Temple and Schur bounds for Fe₄ as a sulfide-bridged cubane

Site 1 is Fe³⁺ (s = 5/2); sites 2, 3, 4 are Fe²⁺ (s = 2). H = Σ J Sᵢ·Sⱼ over 6 bonds (model values, cm⁻¹):
J = 170 on 1–4
J = 150 on 1–2, 1–3
J = 50 on 2–3, 2–4, 3–4
Bound E(S), the lowest energy of total spin S, and find the ground state's spin.

Bounds are rounded outwards (lower ones down, upper ones up), and the squared elements w and the terms of Schur's sum are rounded up. Errors and differences come from the printed numbers.

With S(…) summing spins, H is H₀ = 50 S₂·S₄ + 50 S(2,4)·S₃ + 150 S₁·S(2,3,4) plus V = 20 S₁·S₄. If S(2,4) and S(2,3,4) have spins a and b, H₀ has Kambe's levels ε = −50 b(b+1) + 75 S(S+1) − 1106.25. Also 20 S₁·S₄ ≥ −20×2×(5/2 + 1) = −140.

By Weyl, a sector's nth level is at least its nth ε − 140; ρ is this bound for n = 2. Its first Kambe state has ⟨H⟩ = η ≥ E, where each bond of V adds J × projection factors × the dot product of the groups it joins. V's squared elements w to other states follow from 6j symbols, and only nonzero ones are listed. Temple gives E ≥ η − Σw/(ρ − η) if η < ρ. The Schur complement gives E ≥ L if L < ρ and Σ w/(ε − 140 − L) ≤ η − L.

S = 7/2, 18 multiplets: (a, b) = (4, 6) at ε = −2025, (3, 5) at −1425, (4, 5) at −1425, (2, 4) at −925, …
  η = −2025 + 20×(1/3)×(−35/2) = −6425/3, between −2141.667 and −2141.666, and ρ = −1565.
  To (3, 5) at −1425: w = 20²×455/264 < 689.4
  To (4, 5) at −1425: w = 20²×455/792 < 229.8
  Temple: E ≥ −2141.667 − 919.2/576.666 ≥ −2143.27.
  Schur: L = −2143.26 works, as 689.4/578.26 + 229.8/578.26 ≤ 1.193 + 0.398 = 1.591 ≤ 1.593.

S = 5/2, 18 multiplets: (a, b) = (3, 5) at ε = −1950, (4, 5) at −1950, (2, 4) at −1450, (3, 4) at −1450, …
  η = −1950 + 20×(3/10)×(−15) = −2040. The lowest ε is degenerate, so Weyl's E ≥ −2090 stands.

Diagonalization certifies −2143.07155 ≤ E(7/2) ≤ −2143.07154. Errors from that upper end, relative to η − E ≈ −2141.666 + 2143.07154 = 1.40554, with Schur and Ritz keeping the lowest Kambe states exactly:
  Weyl: ≥ −2165 (1560%)
  Temple: ≥ −2143.27 (14%)
  1 state: ≥ −2143.26 (13%), ≤ −2141.666 (100%)
  3 states: ≥ −2143.07212 (0.041%), ≤ −2143.0663 (0.37%)
  6 states: ≥ −2143.07155 (<0.01%), ≤ −2143.07153 (<0.01%)
Second-order perturbation theory, −2141.666 − 689.4/600 − 229.8/600 ≈ −2143.20, is too low by 9.1% of η − E.

For other spins Weyl gives E(3/2) ≥ −1965 from (2, 4), E(1/2) ≥ −1790 from (1, 3), E(9/2) ≥ −1490 from (4, 6), and no less for the rest. So S = 7/2 is lowest, by between −2090 + 2143.07154 = 53.07154 and −2040 + 2143.07155 = 103.07155 cm⁻¹.